Two spinless fermions on a ring with a sideways force

Two spinless fermions (ħ = m = 1) move in the continuum on a ring of circumference 10, with −5 ≤ x ≤ 5, in the potential v(x) = −cos(πx/5). They have the Gaussian repulsion w(r) = 0.5 exp(−r²) along the chord r = (10/π)|sin(πΔx/10)|. E is the lowest level without flux. What does a flux Φ of half a quantum do?

Bounds, including those on one-particle levels, are rounded outwards (lower ones down, upper ones up). Gaps come from the printed numbers.

The lowest one-particle levels are:
Φ | orbital | free wavenumber | energy to first order in v | certified at least
0 | 1 | 0 | 0 + 0 | −0.6988
0 | 2, 3 | ±(1/5)π | 0.1974 + 0 ± 0 | −0.1245, 0.3786
0 | 4, 5 | ±(2/5)π | 0.7896 + 0 ± 0 | 0.8580, 1.0476
½ | 1, 2 | ±(1/10)π | 0.0493 + 0 ± 0.5000 | −0.6988, −0.1252
½ | 3, 4 | ±(3/10)π | 0.4441 + 0 ± 0 | 0.3912, 0.7684
Dropping w gives E ≥ −0.6988 − 0.1245 = −0.8233.

A preliminary trial state gives E ≤ −0.77. Bazley's inequality w ≥ P[P(w + c)⁻¹P]⁻¹P − c holds for any projection P and shift c > 0. If P keeps the orbital products with energy under the cutoff −0.77 + c, all others stay at or above −0.77, and a finite matrix gives the bound. For the orbitals (1,2) alone, ⟨w⟩ ≈ 0.144 − 0.088 ≈ 0.056 would become 1/2.938 − 0.3 ≈ 0.040 at c = 0.3. The cutoff −0.47 keeps one state and gives −0.783. The final trial state's main configurations in the first eight orbitals have these uncertified weights.
orbitals | energy | in that matrix's lowest state | in the final trial state
(1,2) | −0.6988 − 0.1245 = −0.8233 | 1.0000 | 0.9974
(2,3) | −0.1245 + 0.3786 = 0.2541 | left out | 0.0013
(1,4) | −0.6988 + 0.8580 = 0.1592 | left out | 0.0006
all others | – | under 0.0005 | 0.0007

Rayleigh–Ritz gives upper bounds, and gaps are relative to w's effect, 0.0522.
c | cutoff | states | lower | upper | gap | time
0.3 | −0.47 | 1 | −0.783 | −0.767 | 31% | 60 ms
1 | 0.23 | 3 | −0.7739 | −0.7678 | 12% | 60 ms
2 | 1.23 | 9 | −0.7719 | −0.7697 | 4.2% | 60 ms
5 | 4.23 | 29 | −0.77114 | −0.77089 | 0.48% | 40 ms
10 | 9.23 | 70 | −0.771072 | −0.771055 | 0.033% | 50 ms
At the fixed cutoff 4.23, c = 0.25 gives −0.773868, c = 2.5 gives −0.771350, c = 5 gives −0.771132 and c = 5.5 gives only the omitted states' 4.23 − 5.5 = −1.27. Altogether −0.771072 ≤ E ≤ −0.771055.

The same method encloses the other state.
state | bound without w | main orbitals and weight | lower | upper | minus E
lowest level at Φ = ½ | −0.8240 | (1,2), over 99% | −0.772039 | −0.772022 | [−0.000984, −0.000950]
The flux lowers the ground state by between 0.000950 and 0.000984.

Other repulsions give:
w | ground state at Φ = 0 | at Φ = ½ | shift
0.05 exp(−r²) | [−0.81760, −0.81759] | [−0.81838, −0.81837] | [−0.00079, −0.00077]
0.125 exp(−r²) | [−0.80942, −0.80940] | [−0.81023, −0.81022] | [−0.00083, −0.00080]
0.25 exp(−r²) | [−0.79617, −0.79616] | [−0.79703, −0.79702] | [−0.00087, −0.00085]
0.75 exp(−r²) | [−0.74772, −0.74771] | [−0.74879, −0.74878] | [−0.00108, −0.00106]